Bounds on the strength of the ¹A₁ → ¹B₁ line of oxygen difluoride

Oxygen difluoride, OF₂, lies in the yz plane, with z pointing from O along the bisector of its two equal bonds. It has O–F = 1.40 Å and ∠FOF = 104°. Ĥ is the Coulomb Hamiltonian of 20 electrons (6 more are frozen) in 12 orbitals: 3a₁² 2b₂² 4a₁² 1b₁² 5a₁² 3b₂² 1a₂² 4b₂² 6a₁² 2b₁² of Hartree–Fock (RHF) in cc-pVDZ, and the 2 virtual combinations closest to the STO-3G space. Its rounded integrals define a finite-basis problem, not the continuum one. Energies are in mEh, with totals counted from E(RHF) = −273.464 Eh. The Fock levels are 3a₁ −1761 (69% on F), 2b₂ −1642 (94% on F), 4a₁ −1287 (60% on O), 1b₁ −819 (59% on F), 5a₁ −801 (74% on F), 3b₂ −799 (69% on F), 1a₂ −721 (100% on F), 4b₂ −677 (96% on F), 6a₁ −649 (65% on F), 2b₁ −578 (60% on O), 7a₁ 188 (51% on F) and 5b₂ 235 (59% on O). Percentages are uncertified weights of orbitals on sets of like atoms and, below, of vectors in excitations i → a of the RHF determinant (only the largest are listed). The active orbitals are then relaxed to minimize the mean energy of the two states below (CASSCF), and keep their names.

ψ₀ is the lowest of 480 ¹A₁ states and ψ₁ the lowest of 396 ¹B₁ states (in C₂v), ω above it. Bound T = |⟨ψ₁|Σx|ψ₀⟩|, with the sum over electrons, in bohr, and this component's oscillator strength f = ⅔ωT² (ω in Eh), given sharp floors under the next level of each symmetry. The trial pairs φ₀, φ₁ start from the determinant with RHF's occupations and its best combination of single excitations (rank 0/1), and are improved by the Ritz method in their Krylov spaces. Bounds are rounded outwards. Widths are taken from the printed bounds; other table entries, intermediate steps and diagnostics use unrounded values.

As an exception, the bounds on f come from the printed ones on T and ω. The sines s₀ and s₁ and the margin e are rounded up, and the percentage after “at least” down.

ψ₁ is 84% 2b₁ → 7a₁. The second levels, rounded down and proved by untimed Cholesky factorizations, are β = 167 for ¹A₁ (45% 6a₁ → 7a₁) and 214 for ¹B₁ (41% 1b₁ → 7a₁). Filling the highest eigenvalues of x in these orbitals, 0.66, 0.58, 0.58, 0, 0, 0, 0, 0, 0 and −0.58, with 20 electrons gives ‖Σx‖ ≤ 2.5.

A trial state with mean energy E and spread σ is within an angle tan θ ≤ σ/(β − E) of its target; call the resulting sines s₀ and s₁. Let t = |⟨φ₁|Σx|φ₀⟩|, and let Δ_j = √(‖Σx φ_j‖² − t²) be the size of whatever else the operator makes of φ_j. Splitting each ψ along and across its φ, Cauchy–Schwarz puts T within e = s₁Δ₀ + s₀Δ₁ + s₀s₁‖Σx‖ of t cos θ₀ cos θ₁.

At Krylov 6, tan θ₀ ≤ 19.97/(167 + 126.28) and tan θ₁ ≤ 31.76/(214 − 59.86), so s₀ = 0.0680 and s₁ = 0.202. There t = 0.1268, Δ₀ = 0.111 (36% 1b₁ → 7a₁ and 13% 4a₁ 2b₁ → 7a₁²) and Δ₁ = 0.626 (75% 4a₁ → 7a₁). So e = 0.202×0.111 + 0.0680×0.626 + 0.0680×0.202×2.5 ≈ 0.100, and T lies between 0.9772×0.1268 − e and 0.1268 + e, in [0.02, 0.23]. Temple's corrections σ²/(β − E) are 1.36 and 6.55, which put ω in [179.5, 187.5] about E₁ − E₀ = 186.14.
trial pair | dimensions | ms | t | Δ₀ | Δ₁ | s₀ | s₁ | T | ω | f
rank 0/1 | 1/3 | 0.4 | 0.1573 | 0.0709 | 0.629 | 0.939 | 1.00 | [0, 3.2] | [−25989, 1406] | ≤ 9.6
Krylov 2 | 2/2 | 1 | 0.1546 | 0.124 | 0.633 | 0.604 | 0.874 | [0, 2.0] | [−193, 349] | ≤ 0.94
Krylov 4 | 4/4 | 3 | 0.1377 | 0.109 | 0.628 | 0.188 | 0.434 | [0, 0.51] | [152, 199] | [0, 0.035]
Krylov 6 | 6/6 | 4 | 0.1268 | 0.111 | 0.626 | 0.0680 | 0.202 | [0.02, 0.23] | [179.5, 187.5] | [0, 0.0067]
Krylov 8 | 8/8 | 5 | 0.1223 | 0.112 | 0.626 | 0.0385 | 0.144 | [0.06, 0.18] | [182.2, 186.0] | [0.0004, 0.0041]
Krylov 12 | 12/12 | 7 | 0.1222 | 0.113 | 0.627 | 0.00526 | 0.0350 | [0.114, 0.130] | [184.89, 185.10] | [0.00160, 0.00209]
Krylov 16 | 16/16 | 8 | 0.1225 | 0.113 | 0.627 | 0.000976 | 0.0125 | [0.1204, 0.1246] | [185.036, 185.061] | [0.00178, 0.00192]
Krylov 24 | 24/24 | 12 | 0.1227 | 0.113 | 0.628 | 3.56×10⁻⁵ | 0.000505 | [0.12259, 0.12275] | [185.055, 185.056] | [0.001854, 0.001859]

At Krylov 24, 72% of e comes from the upper state's angle alone; the upper state is 156 below its β, and the lower one 294. T's interval, of first order in the errors, is 0.13% of its middle wide, while ω's, of second order, is 0.00054%. This space has no diffuse or outer correlating orbitals, so the real line can lie far from the model's. The starting pair gives f = 0.00333, at least 79% too high.

Varying O–F, with new orbitals, Krylov 24 gives (omitting any geometry where the exact T or ω is too small, or ψ₁ is far from the starting φ₁):
O–F | upper state | s₀ | s₁ | T | ω
1.20 Å | 92% 2b₁ → 7a₁ | 1.20×10⁻⁶ | 2.66×10⁻⁵ | [0.208918, 0.208928] | [365.718, 365.719]
1.40 Å | 84% 2b₁ → 7a₁ | 3.56×10⁻⁵ | 0.000505 | [0.12259, 0.12275] | [185.055, 185.056]
1.60 Å | 71% 2b₁ → 7a₁ | 0.000495 | 0.00977 | [0.0610, 0.0636] | [97.049, 97.057]

So T falls at each step from 1.20 Å to 1.60 Å. The energy ω falls at each step from 1.20 Å to 1.60 Å.